Anticommutation bounds for Ising bonds with mixed axes in a field on a trivalent cage of 3 triangles, 2 quadrilaterals, 2 pentagons and 3 heptagons

With Pauli matrices X, Y, Z on 16 sites, H is the sum of
−2XᵢXⱼ on i–j = 1–2, 1–13, 2–3, 3–5, 4–5, 6–7, 6–16, 8–9, 9–10, 9–11, 10–11, 12–13, 12–15, 13–14, 15–16
−ZᵢZⱼ on i–j = 1–10, 2–14, 3–4, 4–8, 5–6, 7–8, 7–16, 11–12, 14–15
−2Zᵢ on every site
Bound its lowest eigenvalue E₀.

Bounds, including those on the stars' eigenvalues, are rounded outwards (lower ones down, upper ones up). Percentages come from the printed bounds.

The 40 terms alone give E₀ ≥ −31×2 − 9×1 = −71. If strings P anticommute in pairs, (Σ cP)² = Σ c². Split H into such groups, and add up their minima:
  −2X₁X₂ − 2Z₂ ≥ −√8
  −2X₁X₁₃ − 2Z₁ ≥ −√8
  −2X₂X₃ − 2Z₃ ≥ −√8
  −2X₃X₅ − 2Z₅ ≥ −√8
  −2X₄X₅ − 2Z₄ ≥ −√8
  −2X₆X₇ − 2Z₇ ≥ −√8
  −2X₆X₁₆ − 2Z₆ ≥ −√8
  −2X₈X₉ − 2Z₈ ≥ −√8
  −2X₉X₁₀ − 2Z₉ ≥ −√8
  −2X₉X₁₁ − 2Z₁₁ ≥ −√8
  −2X₁₀X₁₁ − 2Z₁₀ ≥ −√8
  −2X₁₂X₁₃ − 2Z₁₂ ≥ −√8
  −2X₁₂X₁₅ − 2Z₁₅ ≥ −√8
  −2X₁₃X₁₄ − 2Z₁₄ ≥ −√8
  −2X₁₅X₁₆ − 2Z₁₆ ≥ −√8
  the 10 terms left, one by one, ≥ −11
So E₀ ≥ −15×√8 − 9×1 − 2 ≥ −53.427.

Halving some terms between two groups does better:
  −2X₁X₂ − 2Z₂ ≥ −√8
  −X₁X₁₃ − Z₁Z₁₀ ≥ −√2
  −X₁X₁₃ − 2Z₁ ≥ −√5
  −X₂X₃ − Z₃Z₄ ≥ −√2
  −X₂X₃ − 2Z₃ ≥ −√5
  −X₃X₅ − Z₅Z₆ ≥ −√2
  −X₃X₅ − 2Z₅ ≥ −√5
  −X₄X₅ − Z₄Z₈ ≥ −√2
  −X₄X₅ − 2Z₄ ≥ −√5
  −X₆X₇ − Z₇Z₈ ≥ −√2
  −X₆X₇ − 2Z₇ ≥ −√5
  −X₆X₁₆ − 2Z₆ ≥ −√5
  −X₆X₁₆ − 2Z₁₆ ≥ −√5
  −2X₈X₉ − 2Z₈ ≥ −√8
  −2X₉X₁₀ − 2Z₁₀ ≥ −√8
  −2X₉X₁₁ − 2Z₉ ≥ −√8
  −X₁₀X₁₁ − Z₁₁Z₁₂ ≥ −√2
  −X₁₀X₁₁ − 2Z₁₁ ≥ −√5
  −2X₁₂X₁₃ − 2Z₁₃ ≥ −√8
  −X₁₂X₁₅ − Z₁₄Z₁₅ ≥ −√2
  −X₁₂X₁₅ − 2Z₁₂ ≥ −√5
  −X₁₃X₁₄ − Z₂Z₁₄ ≥ −√2
  −X₁₃X₁₄ − 2Z₁₄ ≥ −√5
  −X₁₅X₁₆ − Z₇Z₁₆ ≥ −√2
  −X₁₅X₁₆ − 2Z₁₅ ≥ −√5
So E₀ ≥ −5×√8 − 9×√2 − 11×√5 ≥ −51.467.

Or split H into stars, each with the field on a site and half of each of its bonds. Their lowest eigenvalues are at least −3.202 for {1,2,3,5,6,10,11,12,15,16}, −3.163 for {4,7,8,14} and −3.606 for {9,13}, so E₀ ≥ −51.884.

From above, take a stabilizer state with Z₁ = Z₂ = Z₃ = Z₄ = Z₅ = Z₆ = Z₇ = Z₈ = Z₉ = Z₁₀ = Z₁₁ = Z₁₂ = Z₁₃ = Z₁₄ = Z₁₅ = Z₁₆ = +1. Then Z₁Z₁₀ = Z₁·Z₁₀ = +1, Z₂Z₁₄ = Z₂·Z₁₄ = +1, Z₃Z₄ = Z₃·Z₄ = +1, Z₄Z₈ = Z₄·Z₈ = +1, Z₅Z₆ = Z₅·Z₆ = +1, Z₇Z₈ = Z₇·Z₈ = +1, Z₇Z₁₆ = Z₇·Z₁₆ = +1, Z₁₁Z₁₂ = Z₁₁·Z₁₂ = +1 and Z₁₄Z₁₅ = Z₁₄·Z₁₅ = +1. The other 15 terms average 0, as each anticommutes with one of these (X₁X₂ with Z₁, X₁X₁₃ with Z₁, X₂X₃ with Z₂, X₃X₅ with Z₃, X₄X₅ with Z₄, X₆X₇ with Z₆, X₆X₁₆ with Z₆, X₈X₉ with Z₈, …). So E₀ ≤ −16×2 − 9×1 = −41.

A Lanczos vector on 65,536 states certifies E₀ ≤ −46.81674. Relative to that upper bound, the groups are 9.9% off, the stars 11% and the stabilizer state 12%. A moment bound minimizes ⟨H⟩ requiring only ⟨O†O⟩ ≥ 0, for O in the span of 1 and:
  the 48 single Paulis (156 moments after symmetry): E₀ ≥ −50.341, 7.5% off
  the 40 terms, knowing only which anticommute (Lovász): E₀ ≥ −50.805, 8.5% off
  the terms, with their true products (385 moments): E₀ ≥ −49.326, 5.4% off
  + all strings on a site or bond (2582 moments, 7 s): E₀ ≥ −46.841, 0.052% off
  + products of touching terms (3602 moments, 18 s): E₀ ≥ −46.832, 0.033% off

Uncertified means of each type of term:
term | Lovász | last relaxation | a ground state
XX | 0.590 | 0.419 | 0.415
ZZ | 0.807 | 0.791 | 0.792
Z | 0.807 | 0.849 | 0.851